Proving the ground-state spin of a seven-site cluster with 13 bonds as a hopping varies

The seven sites have one orbital each, and the 13 bonds are 1–2–3–4–5–6, 1–5, 2–4, 2–5, 2–7, 3–6, 3–7, 4–6 and 4–7. The Hamiltonian is H = −t Σ hᵢⱼ + U Σ nᵢ↑nᵢ↓ + V Σ (nᵢ − 1)(nⱼ − 1), where hᵢⱼ = Σσ (c†ᵢσ cⱼσ + h.c.) hops along a bond. Here t = 1, U = 4 and V = 1 on the bonds, so energies are in units of t.

Let H(λ) be this Hamiltonian with the hopping on 1–5 multiplied by λ. E(S) is the finite model's lowest energy with four electrons and total spin S. Which spin is lowest at each point of 0.6 ≤ λ ≤ 1.2?

Lower bounds are rounded down, intervals where the spin is proved are rounded inwards, and those that contain a crossing outwards. Percentages come from the printed intervals.

Values on a grid prove nothing in between, but each E is a minimum of functions linear in λ, and so is concave. It therefore lies above the chord through any two lower bounds, between their points, and below the straight line ⟨H(λ)⟩ of any one trial state, whose slope is that state's hopping energy on the scaled bonds per unit λ. The lower bounds below come from verified Cholesky factorizations (the numbers of multiplets are 196 for S = 0 and 210 for S = 1; 0.2 s in all), and the lines from the lowest state at each point, rounded upwards.

λ | E(0) ≥ | line above E(0) | E(1) ≥ | line above E(1) | other spins ≥
0.6 | −6.7211 | −6.2714 − 0.7494λ | −6.7907 | −6.4446 − 0.5766λ | −3.1423
0.8 | −6.8971 | −6.106 − 0.9888λ | −6.9138 | −6.392 − 0.6521λ | −3.2349
0.85 | −6.9477 | −6.0702 − 1.0322λ | −6.9468 | −6.378 − 0.6691λ | −3.2605
1.2 | −7.3500 | −5.8555 − 1.2453λ | −7.1998 | −6.2733 − 0.7719λ | −3.4633

The lines above E(0) from λ = 0.85 and 1.2 meet at λ ≈ 1.0075, at a height of −7.1101. The nearest rival chord, under E(1), is at −7.0607 there and clears both ends too, so S = 0 on that whole interval. Between λ = 0.8 and 0.85, the chord under E(0) minus the line −6.392 − 0.6521λ above E(1) goes from 0.01658 to −0.001415, which gives S = 1 from 0.8 up to 0.846. The points were chosen one at a time, each near the middle of a long stretch that was still open. Using every interval's chords and the lines from its two ends, they decide this much:

point added | proved | share of the range left open
0.6 and 1.2 | S = 1 on (0.6, 0.747); S = 0 on (0.934, 1.2) | 31%
0.8 | S = 1 on (0.6, 0.834); S = 0 on (0.862, 1.2) | 4.7%
0.85 | S = 1 on (0.6, 0.84718); S = 0 on (0.84794, 1.2) | 0.13%

The triplet and the singlet cross somewhere in 0.84718 ≤ λ ≤ 0.84794. At λ = 0.85 their lines' slopes are −0.6691 and −1.0322, so raising λ favours the singlet.